Quantum energy of scalar vibrations on the fluorite net at T = 1/4

The infinite fluorite net has sites A, B and C in each cell (r₁,r₂,r₃). The bonds are A–B, A–B(−1,0,0), A–B(0,−1,0), A–B(0,0,−1), B–C, B–C(−1,0,0), B–C(0,−1,0), B–C(0,0,−1) and their translates, where a bare letter means cell 0. Each site has one displacement u, with mass 1 on A, C and 4 on B and a pinning energy (1/2)u². Bonds have energy ½κ(u − u′)², with κ = 1 on every bond. With ħ and Boltzmann's constant 1, bound W, the excess of the quantum over the classical mean energy per mode.

Bounds are rounded outwards (lower ones down, upper ones up), and the gaps between them come from the printed numbers.

W is the mean of g = T(y coth y − 1), y = 2√x, over the eigenvalues x = ω² of D, the matrix of force constants with each row divided by the mass of its site. As a sum of 2Tx/(x + ν²) over Matsubara frequencies ν, g(x) has derivatives of alternating sign. The absolute entries of D map the site weights (2, 1, 2) to (14, 25/4, 14), at most 7 times as much, so x ≤ 7, and pinning gives x ≥ 1/4.

Each of the two sites A and C has four springs to mass 4, so Dᵢᵢ = 5 and (D²)ᵢᵢ = 5² + 4×1/4 = 26.
Site B has eight springs to mass 1, so Dᵢᵢ = 9/4 and (D²)ᵢᵢ = (9/4)² + 8×1/4 = 113/16.

For k = 0, 1, …, the moments mₖ = ⟨xᵏ⟩ begin 1, 49/12, 315/16, 19513/192, 138251/256, 8950729/3072, 65081915/4096. The means of (7 − x)xᵏ begin 35/12, 427/48, 6947/192, 131611/768, 2662355/3072, 55374667/12288. Those of (x − 1/4)xᵏ begin 23/6, 56/3, 2321/24, 49405/96, 1066997/384, 23286877/1536, and with both factors 49/6, 815/24, 15583/96, 316343/384.

A Gauss, Radau or Lobatto rule replaces the spectrum by a few weighted nodes with the same moments up to order K, fixing none, one or both ends of x's range as nodes. The others are the roots of a polynomial that is orthogonal under the weight which vanishes at those ends. The rule integrates a Hermite interpolant of g, whose remainder has one sign, so rules with a node at 1/4 give lower bounds and the others upper bounds.
K = 1: Lobatto gives (35/81) g(1/4) + (46/81) g(7) ≈ 0.034 + 0.609, so W ≥ 0.643.
   Gauss gives g(49/12), so W ≤ 0.761.
K = 2: Radau gives (217/1275) g(1/4) + 0.8298 g(112/23) ≈ 0.013 + 0.708, so W ≥ 0.721.
   Radau gives (175/237) g(61/20) + (62/237) g(7) ≈ 0.4614 + 0.2807, so W ≤ 0.743.
K = 3: Lobatto gives 0.1225 g(1/4) + 0.7353 g(815/196) + 0.14216 g(7) ≈ 0.0096 + 0.5663 + 0.1525, so W ≥ 0.7284.
   Gauss, from the roots of 868x² − 6117x + 7889, gives 0.34657 g(1.6996) + 0.6534 g(5.348) ≈ 0.14174 + 0.59231, so W ≤ 0.7341.
K = 4: Radau, from the roots of 4276x² − 32169x + 48773, gives 0.0390263 g(1/4) + 0.341983 g(2.10530) + 0.618991 g(5.41785) ≈ 0.00305 + 0.16411 + 0.56577, so W ≥ 0.73293.
   Radau, from the roots of 5068x² − 34167x + 41339, gives 0.317304 g(1.58038) + 0.651014 g(5.16133) + 0.031682 g(7) ≈ 0.122750 + 0.576919 + 0.033993, so W ≤ 0.73367.
K = 5: Lobatto, from the roots of 66228x² − 466777x + 624569, gives 0.018972 g(1/4) + 0.32143 g(1.7954) + 0.63849 g(5.2526) + 0.021107 g(7) ≈ 0.00148 + 0.13702 + 0.57219 + 0.02265, so W ≥ 0.73334.
   Gauss, from the roots of 1920x³ − 21892x² + 74613x − 68801, gives 0.2865016 g(1.48455) + 0.2675035 g(4.28683) + 0.4459949 g(5.6307) ≈ 0.105604 + 0.210193 + 0.417734, so W ≤ 0.73354.
K = 6: Radau, from the roots of 34324x³ − 433261x² + 1649052x − 1707835, gives 0.01186 g(1/4) + 0.308320 g(1.67487) + 0.49533 g(4.9678) + 0.184493 g(5.98000) ≈ 0.000928 + 0.124695 + 0.428325 + 0.179482, so W ≥ 0.733430.
   Radau, from the roots of 104912x³ − 997592x² + 2737917x − 2139257, gives 0.228835 g(1.35497) + 0.1447734 g(2.822981) + 0.611205 g(5.33089) + 0.015187 g(7) ≈ 0.0785325 + 0.0857225 + 0.5529334 + 0.0162948, so W ≤ 0.733484.

Gaps are relative to the last row's midpoint, W ≈ 0.733.
K | W ≥ | W ≤ | gap/W
6 | 0.733430 | 0.733484 | 0.0074%
7 | 0.733445 | 0.733461 | 0.0022%
8 | 0.7334564 | 0.7334593 | 0.00040%
9 | 0.73345799 | 0.73345871 | 9.8×10⁻⁵%
These rules and 16 exact moments took 0.1 s. The Wigner–Kirkwood series begins 49/36 − 7/4 + 19513/5670 − 138251/18900 ≈ −4.262, with growing terms. Over a range of T, K = 8 gives:
T | W ≥ | W ≤
1 | 0.315901 | 0.315902
1/2 | 0.532294 | 0.532295
1/4 | 0.733456 | 0.733460
1/8 | 0.855365 | 0.855415
1/16 | 0.917801 | 0.917880

The derivatives of √x and ln x alternate too, so the K = 9 rules put the zero-point energy per mode at 0.980339 ≤ ⟨ω⟩/2 ≤ 0.980374. Applied to T ln(2 sinh y), which includes the classical T ln(ω/T), they give the whole free energy per mode, 0.979649 ≤ f ≤ 0.979720.